18 spin-polarized electrons on Haldane's sphere at 2l = 27 with V₃ repulsion

N = 18 spin-polarized electrons share the 28 orbitals of one Landau level on a sphere, a finite shell with l = 27/2. That is the value 2l = (3/2) N of the conjugate Laughlin ν = 2/3 state. With n_m the number of pairs of angular momentum 2l − m (m odd), and Haldane's pseudopotentials V_m as coefficients,
H = n₃.
Bound the ground-state energy E.

Bounds are rounded outwards (lower ones down, upper ones up), and the certificate's constant down. Gaps come from the printed numbers.

The 14 numbers n_m ≥ 0 sum to 153. Spread evenly over the pair states they give 19.83, the mean energy of all 1.3×10⁷ states. The occupations 1111000110000111111111111000 of the L_z orbitals give E ≤ 17.01. An unrestricted determinant (0.3 s) gives E ≤ 16.41. The best vector in 246,448 occupation states (81 s) gives E ≤ 15.39. Gaps to the best upper bound are given as shares of the 4.44 gained below that mean.

Minimizing ⟨H⟩ over mean n_m, under conditions that every state obeys, bounds E from below. The rank-k density multipole has the square G_k = 18 + 2 Σ R_k(m) n_m ≥ 0, where the 6j symbol in R_k(m) = 28(−1)^m{27/2 27/2 27−m; 27/2 27/2 k} makes it a polynomial in x = (27 − m)(28 − m)/391.5 − 1: R₁ = x, R₂ = (783 x² + 2 x − 261)/520. The ten holes form h_m = n_m − (2/7) w_m ≥ 0 pairs in a channel of w_m states, so n₁ ≥ 106/7, n₃ ≥ 14, n₅ ≥ 90/7 and so on.
The G_k with k ≤ 6 leave the bound at the trivial 0.
With G₁, …, G₈ alone, the minimum 0.27 has n₁ ≈ 23.25, n₃ ≈ 0.275, n₅ ≈ 40.70, n₉ ≈ 31.53, n₁₁ ≈ 23.67, n₁₇ ≈ 7.08, n₁₉ ≈ 17.97 and n₂₇ ≈ 8.52, where R₈ ≈ −0.318, 0.177, −0.292, 0.191, −0.223, 0.305, −0.068, 1.000 and G₁ = G₂ = G₃ = G₅ = G₆ = G₇ = G₈ = 0. Dually, with rounded multipliers, every V_m ≥ 0.2192 + 0.6162 R₁ + 0.5324 R₂ + 0.1909 R₃ + 0.2610 R₅ + 0.6700 R₆ + 0.8901 R₇ + 0.5366 R₈, and Σ R_k n_m ≥ −9, so E ≥ 153·0.2192 − 9·3.6972 ≥ 0.26.
With G₁, …, G₁₀ alone, the minimum 5.09 has n₁ ≈ 22.09, n₃ ≈ 5.09, n₅ ≈ 32.87, n₇ ≈ 3.64, n₉ ≈ 42.93, n₁₃ ≈ 9.20, n₁₅ ≈ 15.00, n₂₁ ≈ 15.14, n₂₃ ≈ 3.22 and n₂₇ ≈ 3.82, where R₁₀ ≈ −0.128, −0.273, 0.218, −0.063, −0.171, −0.010, −0.281, −0.172, −0.401, 1.000 and G₁ = G₂ = G₃ = G₅ = G₆ = G₇ = G₈ = G₉ = G₁₀ = 0. Dually, again with rounded multipliers, every V_m ≥ 0.2834 + 0.6384 R₁ + 0.5261 R₂ + 0.1683 R₃ + 0.1940 R₅ + 0.5769 R₆ + 0.8094 R₇ + 0.7472 R₈ + 0.4586 R₉ + 0.1350 R₁₀, so E ≥ 153·0.2834 − 9·4.2539 ≥ 5.07.
Each row gives the bound, and the multipole that its minimum violates most, both from unrounded n_m.
conditions | E ≥ | gap | worst multipole | time
G_k, k ≤ 6 | 0.00 | 347% | G₇ = −70 | 1 ms
G_k, k ≤ 8 | 0.27 | 341% | G₉ = −43 | 2 ms
G_k, k ≤ 10 | 5.09 | 232% | G₁₃ = −27 | 3 ms
G_k, k ≤ 12 | 5.09 | 232% | G₁₃ = −27 | 4 ms
G_k, k ≤ 16 | 5.69 | 218% | G₁₉ = −11 | 6 ms
G_k, k ≤ 20 | 6.39 | 203% | G₂₁ = −6.3 | 8 ms
G_k, k ≤ 27 | 6.44 | 202% | all ≥ 0 | 10 ms
all G_k, holes | 14.00 | 31% | all ≥ 0 | 30 ms

A rounded certificate for the full linear program subtracts
h₃
from H, leaving the constant 14.00000 and pair energies ≥ 0.00000. So E ≥ 0 + 14.00000 ≥ 14.00. The best trial state's excess of 1.39 over that sits, by unrounded values, in h₃ (100%).

For cubic O, O†O + OO† has no three-body part, so it constrains the n_m too. Its positivity for O = a†a†a† (T1: 36 blocks up to 5×5, 50 ms) leaves the bound as it is. Adding O = a†a†a (T2: 40 blocks up to 14×14, 0.1 s) leaves the bound as it is. In all, 14.00 ≤ E ≤ 15.39.

The mean n_m for m ≤ 19 at each optimum, and the structure factor from all the unrounded n_m (uncertified):
m | x | spread evenly | linear program | best trial
1 | 0.79 | 21.45 | 25.87 | 20.37
3 | 0.53 | 19.83 | 14.00 | 15.38
5 | 0.29 | 18.21 | 18.01 | 21.30
7 | 0.07 | 16.60 | 16.49 | 16.00
9 | −0.13 | 14.98 | 14.07 | 17.31
11 | −0.31 | 13.36 | 13.66 | 14.32
13 | −0.46 | 11.74 | 8.29 | 11.28
15 | −0.60 | 10.12 | 12.26 | 10.26
17 | −0.72 | 8.50 | 6.00 | 8.56
19 | −0.82 | 6.88 | 4.86 | 6.55
G_k/18 for k = 1, …, 12, linear program: 0, 1.26, 0.10, 0.88, 0, 0, 0, 0, 0.44, 0.38, 0.54, 0.79.
Best trial: 0.04, 0.12, 0.50, 0.70, 0.44, 0.33, 0.27, 0.25, 0.33, 0.56, 0.75, 0.55.

Adding ⟨H⟩ ≤ 15.39 and extremizing each quantity proves that every ground state has 18.26 ≤ ⟨n₁⟩ ≤ 22.70, 1.87 ≤ ⟨G₁₁⟩ ≤ 22.54 and G₁ ≤ 8.92. As L(L + 1) = 195.75 G₁, its angular momentum is L ≤ 41, out of a possible 90.